A sum of squares for spinless fermions on a graph of six sites and six bonds

The c are fermion operators, and n = c†c. There are N particles. Enclose the lowest eigenvalue E₀ of
  (a) H = 2n₁n₂ + 2n₂n₃ + 2n₂n₄ − n₂n₅ − n₂n₆ + 2n₅n₆ − (c†₁c₂ + c†₂c₃ + c†₂c₄ − c†₂c₅ − c†₂c₆ + 2c†₅c₆ + h.c.); N = 4
  (b) H = −n₁n₂ − n₂n₃ − n₂n₄ − n₂n₅ − n₂n₆ − n₅n₆ − (c†₁c₂ + c†₂c₃ + c†₂c₄ + c†₂c₅ + c†₂c₆ + c†₅c₆ + h.c.); N = 4

Bounds are rounded outwards (lower ones down, upper ones up). Unless stated otherwise, percentages come from the rounded numbers as printed.

(a) The aim is to write the energy as a constant plus squares A†A, whose means cannot be negative. H is unchanged by complex conjugation and the site permutations (1 3 4), (1 3) and (5 6). Average the ground state over the group that these generate, and write ≃ between operators that then have equal means. Then H ≃ −6c†₁c₂ + 4c†₂c₅ − 4c†₅c₆ + 6n₁n₂ − 2n₂n₅ + 2n₅n₆. Take
  A₁ = c†₃ + 10c†₄ − 10n₂c†₄
    A₁†A₁ = 101 − 100n₂ − n₃ − 100n₄ + 100n₂n₄ − (10c†₃c₄ − 10n₂c†₃c₄ + h.c.) ≃ 101 − 101n₁ − 100n₂ − 20c†₁c₃ + 100n₁n₂ + 20n₂c†₁c₃
  A₂ = c†₁ + c†₂ − 7c†₅ − c†₆ − n₂c†₁ + n₅c†₂ − 3n₅c†₆ + 3n₆c†₅
    A₂†A₂ = 52 − n₁ − 2n₂ − 31n₅ − 34n₆ + n₁n₂ − 3n₂n₅ + 18n₅n₆ + (7c†₁c₅ + c†₁c₆ + 14c†₂c₅ + c†₂c₆ − 16c†₅c₆ − 7n₂c†₁c₅ − n₂c†₁c₆ + 3n₅c†₁c₆ + 7n₅c†₂c₆ − 3n₆c†₁c₅ − 6n₆c†₂c₅ − 3n₂n₅c†₁c₆ + 3n₂n₆c†₁c₅ + h.c.) ≃ 52 − n₁ − 2n₂ − 65n₅ + 16c†₁c₅ + 30c†₂c₅ − 32c†₅c₆ + n₁n₂ − 3n₂n₅ + 18n₅n₆ − 16n₂c†₁c₅ + 2n₅c†₂c₆
  A₃ = 9n₂ − n₅ − 2n₆ − 2c†₂c₁ − 2c†₂c₃ − 4c†₂c₄ + 2c†₂c₆ + 8c†₄c₂ (a G condition, as squares of one-body operators are called)
    A₃†A₃ = 4n₁ + 145n₂ + 4n₃ + 16n₄ + n₅ + 8n₆ − 4n₁n₂ − 4n₂n₃ − 80n₂n₄ − 18n₂n₅ − 40n₂n₆ + 4n₅n₆ − (18c†₁c₂ − 4c†₁c₃ − 8c†₁c₄ + 4c†₁c₆ + 18c†₂c₃ + 36c†₂c₄ − 18c†₂c₆ − 8c†₃c₄ + 4c†₃c₆ + 8c†₄c₆ + 4n₂c†₁c₃ + 8n₂c†₁c₄ − 4n₂c†₁c₆ + 8n₂c†₃c₄ − 4n₂c†₃c₆ − 8n₂c†₄c₆ − 2n₅c†₁c₂ − 2n₅c†₂c₃ + 4n₅c†₂c₄ + 2n₅c†₂c₆ − 4n₆c†₁c₂ − 4n₆c†₂c₃ + 8n₆c†₂c₄ + h.c.) ≃ 24n₁ + 145n₂ + 9n₅ − 144c†₁c₂ + 40c†₁c₃ − 32c†₁c₅ + 36c†₂c₅ − 88n₁n₂ − 58n₂n₅ + 4n₅n₆ − 40n₂c†₁c₃ + 32n₂c†₁c₅ − 4n₅c†₂c₆
  (Σn − 4) ≃ −4 + 3n₁ + n₂ + 2n₅, whose mean is 0
Let W = 4A₁†A₁ + 4A₂†A₂ + 2A₃†A₃ + 121(Σn − 4), and compare it with the energy term by term:
operator | coefficient in W | in 48H
c†₁c₂ | 2·(−144) = −288 | −288
c†₂c₅ | 4·30 + 2·36 = 192 | 192
c†₅c₆ | 4·(−32) = −128 | −192
n₁n₂ | 4·100 + 4 + 2·(−88) = 228 | 288
n₂n₅ | 4·(−3) + 2·(−58) = −128 | −96
n₅n₆ | 4·18 + 2·4 = 80 | 96
n₁ | 4·(−101) + 4·(−1) + 2·24 + 121·3 = 3 | 0
c†₁c₃ | 4·(−20) + 2·40 = 0 | 0
n₂c†₁c₃ | 4·20 + 2·(−40) = 0 | 0
n₂ | 4·(−100) + 4·(−2) + 2·145 + 121 = 3 | 0
n₅ | 4·(−65) + 2·9 + 121·2 = 0 | 0
n₅c†₂c₆ | 4·2 + 2·(−4) = 0 | 0
c†₁c₅ | 4·16 + 2·(−32) = 0 | 0
n₂c†₁c₅ | 4·(−16) + 2·32 = 0 | 0
1 | 4·101 + 4·52 + 121·(−4) = 128 | 0
So 48H ≃ W − 128 − 3n₁ − 3n₂ − 64c†₅c₆ + 60n₁n₂ + 32n₂n₅ + 16n₅n₆. As ⟨W⟩ ≥ 0 and products of n's have means in [0, 1] and the other terms in [−½, ½], E₀ ≥ (−128 − 3 − 3 − 32)/48 = −83/24 ≥ −3.4584.

For an upper bound, take the state (unnormalized; a ket lists its sites' occupations, and its own creation operators stand in the order of those sites):
  |111100⟩ + |111010⟩ + |111001⟩ − |110110⟩ − |110101⟩ − 4|101110⟩ − 4|101101⟩ − |011110⟩ − |011101⟩ on sites 1, 2, 3, 4, 5 and 6, with ⟨c†₁c₂⟩ = ⟨c†₂c₃⟩ = ⟨c†₂c₄⟩ = 8/39, ⟨c†₂c₅⟩ = ⟨c†₂c₆⟩ = −4/39, ⟨c†₅c₆⟩ = 19/39, ⟨n₁n₂⟩ = ⟨n₂n₃⟩ = ⟨n₂n₄⟩ = 5/39, ⟨n₂n₅⟩ = ⟨n₂n₆⟩ = 1/13, ⟨n₅n₆⟩ = 0
This gives −6·(8/39) + 4·(−4/39) − 4·(19/39) = −140/39 from the hopping and 6·(5/39) − 2·(1/13) = 8/13 from the interaction. So ⟨H⟩ = −116/39 ≤ −2.9743.

Hence −3.4584 ≤ E₀ ≤ −2.9743, a gap of 13% of the energy that the trial state gains by hopping (3.590). Numerically (uncertified) E₀ ≈ −2.9771, so the lower bound has over 99% of the slack. Of the unrounded lower bound's slack in the ground state, in shares rounded to add up, the squares in turn hold 1%, 6%, 36%, and the leftover terms 57%.

(b) Average as before. Then H ≃ −6c†₁c₂ − 4c†₂c₅ − 2c†₅c₆ − 3n₁n₂ − 2n₂n₅ − n₅n₆. Take
  A₁ = 4c₁ − 7c₂ + 4c₃ + 4c₄ + 6c₆ + 4n₅c₂ − 6n₅c₆
    A₁†A₁ = 16n₁ + 49n₂ + 16n₃ + 16n₄ + 36n₆ − 40n₂n₅ − 36n₅n₆ − (28c†₁c₂ − 16c†₁c₃ − 16c†₁c₄ − 24c†₁c₆ + 28c†₂c₃ + 28c†₂c₄ + 42c†₂c₆ − 16c†₃c₄ − 24c†₃c₆ − 24c†₄c₆ − 16n₅c†₁c₂ + 24n₅c†₁c₆ − 16n₅c†₂c₃ − 16n₅c†₂c₄ − 42n₅c†₂c₆ + 24n₅c†₃c₆ + 24n₅c†₄c₆ + h.c.) ≃ 48n₁ + 49n₂ + 36n₅ − 168c†₁c₂ + 96c†₁c₃ + 144c†₁c₅ − 84c†₂c₅ − 40n₂n₅ − 36n₅n₆ + 96n₅c†₁c₂ − 144n₅c†₁c₆ + 84n₅c†₂c₆
  A₂ = c†₅ + n₅c†₂ + n₅c†₆
    A₂†A₂ = 1 + n₅ − n₂n₅ − n₅n₆ − (c†₂c₅ + c†₅c₆ + n₅c†₂c₆ + h.c.) ≃ 1 + n₅ − 2c†₂c₅ − 2c†₅c₆ − n₂n₅ − n₅n₆ − 2n₅c†₂c₆
  A₃ = 4c†₁ + 9c†₂ + 4c†₃ + 4c†₄ + 6c†₆ − 6n₅c†₆ + 4n₆c†₂
    A₃†A₃ = 165 − 16n₁ − 81n₂ − 16n₃ − 16n₄ − 36n₅ + 52n₆ − 88n₂n₆ + 36n₅n₆ − (36c†₁c₂ + 16c†₁c₃ + 16c†₁c₄ + 24c†₁c₆ + 36c†₂c₃ + 36c†₂c₄ + 78c†₂c₆ + 16c†₃c₄ + 24c†₃c₆ + 24c†₄c₆ − 24n₅c†₁c₆ − 78n₅c†₂c₆ − 24n₅c†₃c₆ − 24n₅c†₄c₆ + 16n₆c†₁c₂ + 16n₆c†₂c₃ + 16n₆c†₂c₄ + h.c.) ≃ 165 − 48n₁ − 81n₂ + 16n₅ − 216c†₁c₂ − 96c†₁c₃ − 144c†₁c₅ − 156c†₂c₅ − 88n₂n₅ + 36n₅n₆ − 96n₅c†₁c₂ + 144n₅c†₁c₆ + 156n₅c†₂c₆
  A₄ = 3n₁ − 2c†₁c₂ − 3n₁n₂
    A₄†A₄ = 9n₁ + 4n₂ − 13n₁n₂ − (6c†₁c₂ + h.c.) ≃ 9n₁ + 4n₂ − 12c†₁c₂ − 13n₁n₂
  (Σn − 4) ≃ −4 + 3n₁ + n₂ + 2n₅, whose mean is 0
Let W = A₁†A₁ + 120A₂†A₂ + A₃†A₃ + 28A₄†A₄ − 84(Σn − 4):
operator | in W | in 120H
c†₁c₂ | −168 − 216 + 28·(−12) = −720 | −720
c†₂c₅ | −84 + 120·(−2) − 156 = −480 | −480
c†₅c₆ | 120·(−2) = −240 | −240
n₁n₂ | 28·(−13) = −364 | −360
n₂n₅ | −40 + 120·(−1) − 88 = −248 | −240
n₅n₆ | −36 + 120·(−1) + 36 = −120 | −120
n₁ | 48 − 48 + 28·9 − 84·3 = 0 | 0
c†₁c₃ | 96 − 96 = 0 | 0
n₅c†₁c₂ | 96 − 96 = 0 | 0
c†₁c₅ | 144 − 144 = 0 | 0
n₅c†₁c₆ | −144 + 144 = 0 | 0
n₂ | 49 − 81 + 28·4 − 84 = −4 | 0
n₅c†₂c₆ | 84 + 120·(−2) + 156 = 0 | 0
n₅ | 36 + 120 + 16 − 84·2 = 4 | 0
1 | 120 + 165 − 84·(−4) = 621 | 0
So 120H ≃ W − 621 + 4n₂ − 4n₅ + 4n₁n₂ + 8n₂n₅. Thus E₀ ≥ (−621 − 4)/120 = −125/24 ≥ −5.2084.

For an upper bound, take the state:
  |111100⟩ − |111010⟩ − |111001⟩ + |110110⟩ + |110101⟩ + |101110⟩ + |101101⟩ + |011110⟩ + |011101⟩ on sites 1, 2, 3, 4, 5 and 6, with ⟨c†₁c₂⟩ = ⟨c†₂c₃⟩ = ⟨c†₂c₄⟩ = 2/9, ⟨c†₂c₅⟩ = ⟨c†₂c₆⟩ = 1/9, ⟨c†₅c₆⟩ = 4/9, ⟨n₁n₂⟩ = ⟨n₂n₃⟩ = ⟨n₂n₄⟩ = 5/9, ⟨n₂n₅⟩ = ⟨n₂n₆⟩ = 1/3, ⟨n₅n₆⟩ = 0
This gives −6·(2/9) − 4·(1/9) − 2·(4/9) = −8/3 from the hopping and −3·(5/9) − 2·(1/3) = −7/3 from the interaction. So ⟨H⟩ = −5.

Hence −5.2084 ≤ E₀ ≤ −5, a gap of 7.8% of the energy that the trial state gains by hopping (2.667). Numerically E₀ ≈ −5.0000, so the lower bound has all of the slack. The squares hold 19%, 0%, 15%, 25%, and the leftover terms 41%.